Moment hierarchy for the spin-1/2 Heisenberg model on the maple-leaf lattice with the diameters of its hexagons, J = (1, 1, 1, 1)

Spins 1/2 sit on the infinite maple-leaf lattice with the diameters of its hexagons. Its 2D cell has six sites (A1 to A6), and A4(1,1) is A4 shifted by (1,1) cells. Each cell's 18 bonds form four symmetry classes:
class 1, J₁ = 1: A1–A3, A1–A6, A2–A4, A2–A5, A3–A6, A4–A5 (making triangles)
class 2, J₂ = 1: A1–A2, A3–A4(1,1), A5–A6(0,−1) (making dimers)
class 3, J₃ = 1: A1–A4(1,1), A1–A5, A2–A3(−1,−1), A2–A6, A3–A5(0,1), A4–A6(0,−1) (making hexagons)
class 4, J₄ = 1: A1–A2(1,0), A3–A4(1,2), A5–A6(1,0) (diameters, making dimers)
H = Σ J Sᵢ·Sⱼ counts each bond once, with ħ = 1. Bound the ground-state energy per site, e.

Bounds and proved ranges are rounded outwards (lower ends down, upper ends up). Gaps and percentages come from the printed numbers.

Let c₁, c₂, c₃, c₄ be the means of ⟨S·S⟩ over each class. Then e = c₁ + 0.5 c₂ + c₃ + 0.5 c₄. Squares give a first bound. Their four-spin terms cancel by S×S = iS, and an unbonded pair is given its extreme S·S.
Let S be A1's spin, and L₁ the sum over A3, A6, L₂ the spin of A2, L₃ the sum over A4(1,1), A5 and L₄ the spin of A2(1,0). For U = −3.16 S − 0.42 L₁ − 0.43 L₂ − 0.48 L₃ − 0.5 L₄ + iS×(0.84 L₁ + 0.87 L₂ + 0.96 L₃ + L₄) and V = 1.58 + S·(0.84 L₁ + 0.87 L₂ + 0.96 L₃ + L₄),
  0 ≤ U†·U + V² = 9.9856 + 9.2064 S·L₁ + 9.4601 S·L₂ + 10.2912 S·L₃ + 10.64 S·L₄ + 0.7056 L₁² + 1.4574 L₁·L₂ + 1.6128 L₁·L₃ + 1.68 L₁·L₄ + 0.752575 L₂² + 1.6656 L₂·L₃ + 1.735 L₂·L₄ + 0.9216 L₃² + 1.92 L₃·L₄ + L₄².
On average S·L₁ = 2c₁, S·L₂ = c₂, S·L₃ = 2c₃, S·L₄ = c₄, L₁² = 1.5 + 2c₁, L₁·L₂ ≤ 0.25 + c₃, L₁·L₃ ≤ 0.75 + c₂, L₁·L₄ ≤ 0.5, L₂² = 0.75, L₂·L₃ ≤ 0.25 + c₁, L₂·L₄ ≤ 0.25, L₃² ≤ 2, L₃·L₄ ≤ 0.5 and L₄² = 0.75, so 21.4896 c₁ + 11.0729 c₂ + 22.0398 c₃ + 10.64 c₄ ≥ −2948117/160000.
Multiplying by 0.04537 gives e ≥ −0.83598 + R, with the remainder R = 0.02502 c₁ − 0.00238 c₂ + 0.00006 c₃ + 0.01727 c₄ (rounded away from zero). Since c₁ ≥ −3/4, c₂ ≤ 1/4, c₃ ≥ −3/4 and c₄ ≥ −3/4, R ≥ −0.03236. So e ≥ −0.8684.

Any state bounds e from above. These repeat a unit along the given cell vectors, perhaps with commuting or disjoint gates on top, so that interval arithmetic can evaluate them on the infinite lattice.
optimized unit | repeated by | e ≤
18 unentangled spins | (1,2) (1,−1) | −0.4557
18 spins with 54 commuting gates exp(−iθSᶻSᶻ), one a bond, in local axes | (1,2) (1,−1) | −0.5969
one 16-site and one 2-site cluster | (1,2) (1,−1) | −0.5682
one 16-site and one 2-site cluster joined by four 4-site gates | (1,2) (1,−1) | −0.6191

The matrix ⟨P†Q⟩ over any list of operators is positive semidefinite in every state. A ground state averaged over symmetries keeps its energy, so entries can be equated under translations and 6 point operations, and many vanish or coincide by spin symmetries and time reversal. Optimizing over the remaining entries, or moments, is a semidefinite program, whose dual certificate is verified in interval arithmetic. The list is centred on A1, with 1 included, and reach is the sum of an operator's sites' distances from the centre, in bonds. For example, with A1, A3, A2 as sites 0 to 2, the matrix's real part, summed over components, includes
P \ Q | S₀ | S₁ | S₂ | iS₀×S₁ | iS₀×S₂
S₀ | 3/4 | c₁ | c₂ | −c₁ | −c₂
S₁ | c₁ | 3/4 | ⟨S₁·S₂⟩ | c₁ | 0
S₂ | c₂ | ⟨S₁·S₂⟩ | 3/4 | 0 | c₂
iS₀×S₁ | −c₁ | c₁ | 0 | 3/8 − (1/2)c₁ | (1/2)⟨S₁·S₂⟩
iS₀×S₂ | −c₂ | 0 | c₂ | (1/2)⟨S₁·S₂⟩ | 3/8 − (1/2)c₂

rung | operators added (how many) | moments | e ≥ | relative gap to −0.6191 | uncertified c₁, c₂, c₃, c₄ | seconds
1 | Sᵢ to reach 1 (7) | 12 | −1.3894 | 124% | −0.37, 0.03, −0.66, −0.75 | <0.1
2 | Sᵢ to reach 2 (22) | 48 | −1.3672 | 121% | −0.38, 0.14, −0.71, −0.71 | <0.1
3 | Sᵢ·Sⱼ on bonds to reach 2 (10) | 65 | −0.9551 | 54% | −0.24, −0.08, −0.43, −0.49 | <0.1
4 | Sᵢ×Sⱼ on bonds to reach 3 (32) | 365 | −0.7255 | 17% | −0.17, −0.08, −0.32, −0.38 | <0.1
5 | rank-2 SᵢSⱼ on bonds to reach 2 (10) | 365 | −0.7255 | 17% | −0.17, −0.08, −0.32, −0.38 | <0.1
6 | products of spins two steps apart to reach 2 (78) | 1173 | −0.7161 | 16% | −0.16, −0.07, −0.33, −0.38 | 0.7
7 | three-spin products to reach 2 (60) | 1173 | −0.7093 | 15% | −0.16, −0.05, −0.33, −0.40 | 0.8
8 | Sᵢ to reach 3 (47); Sᵢ·Sⱼ on bonds to reach 4 (46); Sᵢ×Sⱼ on bonds to reach 4 (46); rank-2 SᵢSⱼ on bonds to reach 4 (46); three-spin products to reach 3 (160) | 4105 | −0.6971 | 13% | −0.15, −0.03, −0.34, −0.39 | 19
Rank 2 is the symmetric traceless part of the tensor product, and pairs two steps apart get all three products. Three-spin products live on connected triples, as Sᵢ(Sⱼ·Sₖ) and Sᵢ·(Sⱼ×Sₖ). The levels of a three-arm star require 2c₃ + c₄ ≥ −1.25, but rungs 1, 2 and 3 have −2.07, −2.13 and −1.35. Rung 4 has −1.02.

Starting from rung 7's −0.7093, each group of operators is either dropped or extended by one shell, and the extensions' gains were used to choose rung 8:
operators | e ≥ if dropped | next reach (how many) | moments | e ≥ if extended
Sᵢ | −0.7248 | 3 (47) | 1895 | −0.7047
Sᵢ·Sⱼ on bonds | −0.7093 | 3 (32) | 1452 | −0.7088
Sᵢ×Sⱼ on bonds | −0.7251 | 4 (46) | 1687 | −0.7079
rank-2 SᵢSⱼ on bonds | −0.7093 | 3 (32) | 1452 | −0.7093
products of spins two steps apart | −0.7176 | 3 (162) | 2506 | −0.7065
three-spin products | −0.7161 | 3 (160) | 2078 | −0.7015
Dropping Sᵢ×Sⱼ on bonds costs most, 0.0158 or 18% of that rung's gap. Of the extensions that were run, that of three-spin products gains most, 0.0078 or 8.6% of that rung's gap. Adding Sᵢ·Sⱼ on bonds gained 0.4121 at first, but none of that is lost by dropping them now.

Rung 8 raises the −0.8684 worked out above to −0.6971, with a separate certificate that isn't printed. So −0.6971 ≤ e ≤ −0.6191, which is 0.1634 to 0.2414 below the unentangled state's −0.4557. Diagonalizing 18 sites with periods (1,2) (1,−1) gives an uncertified −0.6874. Minimizing and maximizing a mean under rung 7 and e ≤ −0.6191 bounds it too.
symmetry-averaged mean | rung 8, uncertified | best trial state | proved range
c₁ | −0.151 | −0.115 | −0.250 to 0.057
c₂ | −0.032 | 0.048 | −0.415 to 0.185
c₃ | −0.335 | −0.362 | not run
c₄ | −0.390 | −0.333 | −0.639 to −0.085
S·S on A1–A4 (2 steps) | 0.118 | not run | −0.131 to 0.240
S·S on A1–A3(0,−1) (2 steps) | 0.211 | not run | ≥ 0.005
S·S on A1–A1(0,1) (3 steps) | −0.134 | not run | −0.424 to 0.243
S·S on A1–A2(0,1) (3 steps) | −0.041 | not run | not run
S·S on A1–A6(0,1) (4 steps) | 0.091 | not run | not run

At other values of J₃, rung 7 and a state with commuting gates, its repeating unit and angles chosen afresh for each row, give these bounds, beside the rung's uncertified means:
J₃ | e ≥ | e ≤ | relative gap | c₁ | c₂ | c₃ | c₄ | S·S on A1–A4
0.25 | −0.5855 | −0.4913 | 19% | −0.19 | −0.36 | 0.02 | −0.43 | 0.11
0.5 | −0.5950 | −0.4780 | 24% | −0.19 | −0.25 | −0.10 | −0.45 | 0.13
0.75 | −0.6376 | −0.5235 | 22% | −0.18 | −0.13 | −0.24 | −0.44 | 0.14
1.25 | −0.7989 | −0.6790 | 18% | −0.14 | −0.001 | −0.38 | −0.36 | 0.12
1.5 | −0.8984 | −0.7668 | 17% | −0.13 | 0.02 | −0.41 | −0.33 | 0.11
2 | −1.1113 | −0.9524 | 17% | −0.11 | 0.03 | −0.44 | −0.30 | 0.09